Weighted Anderson clusters for the spin-(½, 2, ½) Heisenberg comb with two-spin teeth

Each cell n ∈ ℤ has spins aₙ, bₙ and cₙ of lengths ½, 2 and ½ (ħ = 1), and

H = Σₙ [−aₙ·aₙ₊₁ + 0.5 aₙ·bₙ + bₙ·cₙ].

Bound the ground-state energy per cell, e, by sharing each coupling among its copies in a finite cluster, equally and then optimally.

Gaps and percentage ranges come from the printed, rounded bounds, and the ranges are rounded outwards (lower ends down, upper ends up).

If the translates of K add up to H, then e is at least K's lowest level. All bounds are verified and rounded outwards. On the consecutive sites a₁, b₁, c₁, a₂, b₂, c₂, a₃ (written a₁…a₃), equal shares give

K = −(1/2) (a₁·a₂ + a₂·a₃) + (1/4) (a₁·b₁ + a₂·b₂) + (1/2) (b₁·c₁ + b₂·c₂).

The lowest sectors of K begin at −2.382 for total spin ½ (20 multiplets), −2.437 for 3/2 (30), −2.313 for 5/2 (31) and −1.866 for 7/2 (26). So e ≥ −2.437.

The lowest multiplet has ⟨a₁·a₂⟩ = 0.18 and ⟨a₂·a₃⟩ = 0.25; ⟨a₁·b₁⟩ = −1.456 and ⟨a₂·b₂⟩ = −1.444. To first order, moving part of a positive coupling to a copy with a higher mean, or of a negative coupling to a copy with a lower mean, raises the level. Optimizing and rounding gives

K = −a₁·a₂ + 0.25 a₁·b₁ + 0.25 a₂·b₂ + 0.5 b₁·c₁ + 0.5 b₂·c₂.

The lowest sectors of K begin at −2.331 for total spin ½, −2.413 for 3/2, −2.413 for 5/2 and −1.919 for 7/2. So e ≥ −2.413. These shares leave a₃ out altogether.

Matrix-product states of bond dimension χ give e ≤ −2.366 (χ = 2), −2.380 (χ = 4), −2.387 (χ = 8) and −2.388 (χ = 16 to 48). For 9 of the 16 clusters tried, picked by their results, the table has the lower bound with equal shares, that level's total spin, and the bound with optimized shares. A gap is the distance to −2.388 as a fraction of |e| ≈ 2.388.

cluster | spins | states | equal shares | total spin | gap | optimized | gap | time
a₁…a₂ | 4 | 40 | −2.5 | ½ | 4.7% | −2.5 | 4.7% | 0.01 s
a₁…b₂ | 5 | 200 | −2.419 | 5/2 | 1.3% | −2.419 | 1.3% | 0.02 s
a₁…c₂ | 6 | 400 | −2.413 | 2 | 1.0% | −2.413 | 1.0% | 0.01 s
b₁…a₃ | 6 | 400 | −2.5 | degenerate | 4.7% | −2.5 | 4.7% | 0.01 s
c₁…b₃ | 6 | 400 | −2.419 | degenerate | 1.3% | −2.419 | 1.3% | 0.04 s
c₁…c₃ | 7 | 800 | −2.413 | degenerate | 1.0% | −2.413 | 1.0% | 0.03 s
a₁…b₃ | 8 | 4000 | −2.406 | 7/2 | 0.75% | −2.404 | 0.67% | 0.3 s
a₁…c₃ | 9 | 8000 | −2.402 | 3 | 0.59% | −2.400 | 0.50% | 0.5 s
c₁…c₄ | 10 | 16000 | −2.402 | degenerate | 0.59% | −2.400 | 0.50% | 1 s

So −2.400 ≤ e ≤ −2.388. The lower bound comes from the row a₁…c₃, whose shares are listed below. The cluster b₁…a₃, which cuts a₁·a₂, a₁·b₁ on the left and a₃·a₄, a₃·b₃ on the right, leaves an optimized gap of 0.112, which is 4.5 times the 0.025 of a₁…c₂, which cuts a₀·a₁ on the left and a₂·a₃ on the right. On a₁…b₃ optimizing gains 0.002. With the rest kept equal, reweighting aₙ·aₙ₊₁ alone recovers 2% of the unrounded gain; aₙ·bₙ alone, 91%; bₙ·cₙ alone, 0.5% (separate gains need not add up).

On a₁…c₃, the rounded shares below, listed from left to right, prove e ≥ −2.400. At the optimum, some state of the lowest level gives all copies of a term one mean. The means are uncertified.

term | copies' means at equal shares | new shares | common mean at the optimum | trial state
aₙ·aₙ₊₁ | 0.20, 0.20 | −0.5, −0.5 | 0.199 | 0.185
aₙ·bₙ | −1.43, −1.36, −1.43 | 0.14, 0.22, 0.14 | −1.403 | −1.407
bₙ·cₙ | −1.50, −1.50, −1.50 | 0.28, 0.44, 0.28 | −1.499 | −1.499

The classical energy is −1.75, so fluctuations deepen it by 36.4 to 37.2%. Linear spin-wave theory gives −2.3523, above [−2.400, −2.388].

With coupling J on bₙ·cₙ, the cluster a₁…a₃ has these rounded best shares. The upper bounds use χ ≤ 16.

J | equal-share bound | shares of aₙ·aₙ₊₁ | aₙ·bₙ | bₙ·cₙ | e ≥ | e ≤
0.25 | −1.313 | −1, 0 | 0.25, 0.25 | 0.125, 0.125 | −1.290 | −1.265
0.5 | −1.688 | −1, 0 | 0.25, 0.25 | 0.25, 0.25 | −1.664 | −1.638
1.5 | −3.187 | −1, 0 | 0.25, 0.25 | 0.75, 0.75 | −3.163 | −3.137
2 | −3.937 | −1, 0 | 0.25, 0.25 | 1, 1 | −3.913 | −3.887